Quantum bond vibrations in a C₃₀H₁₈²⁻ skeleton with seven six-membered rings

In a Su–Schrieffer–Heeger model without Coulomb terms, 32 π electrons in all, each of spin ½, move on 30 carbon atoms, bonded along 1–2–3–4–5–6–7–8–9–10–11–6, 1–26–25–4, 5–22–23–24–25, 7–20–21–22, 8–15–14–13–12–9, 13–19–18–17–16–14, 20–30–29–28–27–21. The one-electron matrix h has −t on each of the 36 bonds, and each t is the coordinate of its own untruncated oscillator, with the potential (t − 1)²/κ and the quantum ω. In units of an unstrained bond's hopping, κ = 0.8 and ω = 0.05. Enclose the ground energy E, counted from the free oscillators' zero-point energy.

Bounds are rounded outwards (lower ones down, upper ones up), and both terms of a bond's energy are rounded so as to lower it. The tables' gaps come from the printed numbers.

At t = 1, det(x + h) = (x − 1)(x + 1)(x²⁸ − 35x²⁶ + 541x²⁴ − 4884x²² + 28700x²⁰ − 115816x¹⁸ + 329929x¹⁶ − 671390x¹⁴ + 975825x¹² − 1001519x¹⁰ + 708367x⁸ − 331016x⁶ + 95138x⁴ − 14735x² + 900). The occupied Hückel levels are −2.611, −2.370, −2.178, −1.980, −1.719, −1.552, −1.452, −1.300, −1.230, −1.167, −1.000, −0.874, −0.779, −0.579, −0.394, 0.394, which before rounding give −41.583. A Lewis structure that doubles 1–26, 2–3, 4–25, 5–22, 6–7, 8–15, 9–12, 10–11, 13–19, 14–16, 17–18, 20–30, 21–27, 23–24, at t = 1.8, gives E ≤ −14·2.8 = −39.2.

At any geometry the electrons' energy is at least −tr|X| + 2μ, with X = h − μ, and tr|X| ≤ tr(A + XA⁻¹X)/2 for every matrix A > 0. That is quadratic in the t's, so H lies above a set of softened harmonic oscillators. For μ = 0 and a diagonal A, each atom adds −A/2. A bond gains −ct², with c the mean of 1/A on its two atoms, and its ground energy is −c/(1 − κc) + (ω/2)(√(1 − κc) − 1).
A = 2.4, as in McClelland's bound, gives E ≥ −30·1.2 − 36(0.625 + 0.0046) = −58.6656. Better, take A = 2.2 on the 18 atoms with two bonds and 2.6 on the twelve atoms with three bonds:
eleven bonds of type 2–2: c = 5/11, 1 − κc = 7/11, energy −0.7143 − 0.0051
14 bonds of type 2–3: c = 60/143, 1 − κc = 95/143, energy −0.6316 − 0.0047
eleven bonds of type 3–3: c = 5/13, 1 − κc = 9/13, energy −0.5556 − 0.0042
So E ≥ −(18·2.2 + 12·2.6)/2 − 11·0.7194 − 14·0.6363 − 11·0.5598 = −58.3794.

From above, relaxing the bonds to t = 1 + κp, with p the bond order, moves the levels to −3.73, −3.43, −3.20, −2.91, −2.57, −2.27, −2.15, −1.92, −1.80, −1.72, −1.48, −1.33, −1.17, −0.92, −0.57, 0.57, at an elastic cost of 9.799. From the unrounded levels, that determinant gives E ≤ −51.360, and mixing in states with one phonon and one electron–hole pair gives E ≤ −51.434 (60 ms). The unrounded levels' HOMO–LUMO gap goes from 0.185 to 0.350. The tables give upper minus lower bound relative to the upper bound's gain over Hückel, here 9.851. The choice A = |X|, with μ at the Fermi level, makes the inequality exact at one geometry. At the relaxed one its diagonal is 2.03, 2.02, 1.98, 2.28, 2.21, 2.25, 2.17, 2.29, 2.32, 1.92, 1.97, 1.81, 2.33, 2.33, 1.81, 1.93, 2.02, 2.02, 1.93, 2.29, 2.27, 2.24, 1.99, 1.95, 2.31, 1.97, 1.98, 2.01, 2.04, 1.97. The first two rows are worked above, and the last bound is a separate certificate with a full matrix A.
A | E ≥ | gap
a number | −58.6656 | 73%
by number of bonds | −58.3794 | 71%
|X| with every t ≈ 1.46 | no bound: the oscillators are unstable | undefined
|X| at the relaxed geometry | no bound: the oscillators are unstable | undefined
optimized (0.2 s) | −51.789 | 3.6%

The optimized A leaves frequencies of 0.25 to 0.81 times ω. Against the determinant it loses 0.429, 13% of that in the potential's minimum and 87% in zero-point energy, while the phonon admixture gains 0.074. Uncertified:
bonds | Hückel p | relaxed t | mean t in the lower bound
1–2 | 0.62 | 1.47 | 1.48
1–26 | 0.71 | 1.59 | 1.56
2–3 | 0.70 | 1.58 | 1.56
3–4 | 0.59 | 1.45 | 1.46
4–5 | 0.48 | 1.38 | 1.38
4–25 | 0.52 | 1.44 | 1.43
5–6 | 0.49 | 1.38 | 1.38
5–22 | 0.58 | 1.49 | 1.45
6–7 | 0.46 | 1.35 | 1.39
6–11 | 0.60 | 1.49 | 1.46
7–8 | 0.53 | 1.43 | 1.41
7–20 | 0.48 | 1.38 | 1.37
8–9 | 0.50 | 1.38 | 1.38
8–15 | 0.57 | 1.46 | 1.47
9–10 | 0.54 | 1.43 | 1.42
9–12 | 0.57 | 1.48 | 1.47
10–11 | 0.66 | 1.53 | 1.55
12–13 | 0.53 | 1.40 | 1.43
13–14 | 0.51 | 1.40 | 1.39
13–19 | 0.59 | 1.48 | 1.45
14–15 | 0.53 | 1.41 | 1.43
14–16 | 0.58 | 1.48 | 1.46
16–17, 18–19 | 0.63 | 1.50 | 1.53
17–18 | 0.66 | 1.54 | 1.50
20–21 | 0.54 | 1.44 | 1.43
20–30 | 0.58 | 1.46 | 1.46
21–22 | 0.42 | 1.30 | 1.32
21–27 | 0.62 | 1.51 | 1.49
22–23 | 0.58 | 1.45 | 1.45
23–24 | 0.71 | 1.59 | 1.57
24–25 | 0.54 | 1.42 | 1.41
25–26 | 0.56 | 1.43 | 1.44
27–28 | 0.66 | 1.53 | 1.54
28–29 | 0.64 | 1.51 | 1.50
29–30 | 0.68 | 1.55 | 1.55

one change | range of relaxed t | E ≥, relaxed A | E ≥, optimized A | E ≤ | gap
ω = 0.03 | as above | unstable | −51.636 | −51.405 | 2.4%
ω = 0.3 | as above | unstable | −53.326 | −51.724 | 16%
ω = 0.5 | as above | unstable | −54.361 | −51.905 | 24%
ω = 1 | as above | unstable | −56.673 | −52.256 | 41%
κ = 0.1 | 1.04 to 1.07 | −42.871 | −42.869 | −42.816 | 4.3%
κ = 0.2 | 1.08 to 1.14 | −44.156 | −44.148 | −44.048 | 4.1%
κ = 0.3 | 1.12 to 1.22 | −45.440 | −45.425 | −45.279 | 4.0%
κ = 1.2 | 1.43 to 1.91 | unstable | −56.909 | −56.360 | 3.7%
κ = 1.5 | 1.51 to 2.16 | unstable | −60.800 | −60.060 | 4.0%